Replacing the long-range repulsion in a 10-dot piece of the triangular lattice by a short-range lower bound

The dots, with one orbital each, lie on a triangular grid:

 1   2   3   4   5
   6   7   8   9
        10

The 17 nearest-neighbour bonds are 1–2–3–4–5, 6–7–8–9, 1–6, 2–6, 2–7, 3–7, 3–8, 4–8, 4–9, 5–9, 7–10 and 8–10. The Hamiltonian is H = −t Σ hᵢⱼ + U Σ nᵢ↑nᵢ↓ + Σ Vᵢⱼnᵢnⱼ, where hᵢⱼ = Σσ (c†ᵢσ cⱼσ + h.c.) hops along a bond. Here t = 1 and U = 6, so energies are in units of t. The last sum has each pair of dots once. At r spacings apart, Vᵢⱼ is 1.6/r rounded to 0.01.

E₀ is the lowest energy of this finite extended Hubbard model with three electrons. How much of the repulsion can a short-range model keep, while staying below it as an operator?

Bounds are rounded outwards (lower ones down, upper ones up), and the uniform repulsion W is rounded down. Errors come from the printed numbers.

Up to one-body terms the repulsion is ½Σᵢⱼ Vᵢⱼnᵢnⱼ, with Vᵢᵢ = U. Its rows for inequivalent dots are:
dot 1: 6.00, 1.60, 0.80, 0.53, 0.40, 1.60, 0.92, 0.60, 0.44, 0.60
dot 2: 1.60, 6.00, 1.60, 0.80, 0.53, 1.60, 1.60, 0.92, 0.60, 0.80
dot 3: 0.80, 1.60, 6.00, 1.60, 0.80, 0.92, 1.60, 1.60, 0.92, 0.92
dot 6: 1.60, 1.60, 0.92, 0.60, 0.44, 6.00, 1.60, 0.80, 0.53, 0.92
dot 7: 0.92, 1.60, 1.60, 0.92, 0.60, 1.60, 6.00, 1.60, 0.80, 1.60
dot 10: 0.60, 0.80, 0.92, 0.80, 0.60, 0.92, 1.60, 1.60, 0.92, 6.00

Put xᵢ = nᵢ − ρᵢ, with ρ = (0.27, 0.35, 0.28, 0.35, 0.27, 0.32, 0.35, 0.35, 0.32, 0.14) rounded from the symmetry-averaged density of H's numerical ground state, so that Σxᵢ = 0; all eigenvalues below are on such neutral vectors. If V − W is positive semidefinite on them, dropping ½x·(V − W)x can only lower the energy. This is Onsager's argument, and it leaves the repulsion W and a one-body potential. The simpler model's ground state, tried in the full H, also gives an upper bound. A uniform on-site W can be as large as V's least eigenvalue, 3.821, whose charge pattern is (0.23, −0.25, 0.00, 0.25, −0.23, −0.28, 0.55, −0.55, 0.28, 0.00). With W = 3.82, the dropped term's mean in H's numerical ground state is spread over V's eigenvectors as follows.

eigenvalue v | ⟨x²⟩ along it | ½(v − 3.82)⟨x²⟩
3.821 | 0.3200 | 0.0002
3.859 | 0.2954 | 0.006
3.999 | 0.2822 | 0.025
4.321 | 0.3172 | 0.079
4.430 | 0.2497 | 0.076
4.633 | 0.2807 | 0.114
5.424 | 0.2140 | 0.172
6.107 | 0.1609 | 0.184
7.896 | 0.0971 | 0.198

A small semidefinite program then chooses, for each of two ranges, a W that is positive semidefinite on neutral vectors and makes that mean nearly least, and V − W ⪰ 0 is checked exactly after rounding. The table has one entry of each symmetry class where some W isn't 0.

dot or pair | V | W on-site | W up to one bond
1 | 6.00 | 4.06 | 5.22
2 | 6.00 | 3.92 | 4.92
3 | 6.00 | 3.75 | 4.88
6 | 6.00 | 4.11 | 4.86
7 | 6.00 | 3.55 | 4.66
10 | 6.00 | 4.58 | 4.83
1–2 | 1.60 | 0 | 0.79
1–6 | 1.60 | 0 | 0.75
2–3 | 1.60 | 0 | 0.59
2–6 | 1.60 | 0 | 0.60
2–7 | 1.60 | 0 | 0.45
3–7 | 1.60 | 0 | 0.48
6–7 | 1.60 | 0 | 0.46
7–8 | 1.60 | 0 | 0.54
7–10 | 1.60 | 0 | 0.54

Each interacting model's energy is certified by Cholesky factorization in every spin sector, in about 0.05 s. The best determinant found gives −5.927, which is 0.290 above the last row's upper bound. Errors are measured from that bound, as shares of this correlation energy.

W | largest eigenvalue of V − W | dropped term's mean in H's state | Σ⟨nᵢ↑nᵢ↓⟩ in the simpler model | E₀ ≥ | E₀ ≤ | lower bound's error
none (Hartree) | 7.90 | 5.089 | 0.19 | −11.596 | −5.778 | 1855%
uniform on-site | 4.08 | 0.854 | 0.09 | −7.115 | −6.166 | 310%
on-site | 3.90 | 0.746 | 0.10 | −7.005 | −6.170 | 272%
up to one bond | 1.42 | 0.177 | 0.08 | −6.398 | −6.213 | 62%
all of V | 0.00 | 0.000 | 0.08 | −6.218 | −6.217 | –

Cutting V off in the fluctuations x, while keeping the one-body potential, isn't safe. Taking U alone or U and the bonds' Vᵢⱼ as W leaves least eigenvalues of −2.18 and −2.17 in V − W, and gives energies of about −4.692 and −6.044, both above E₀.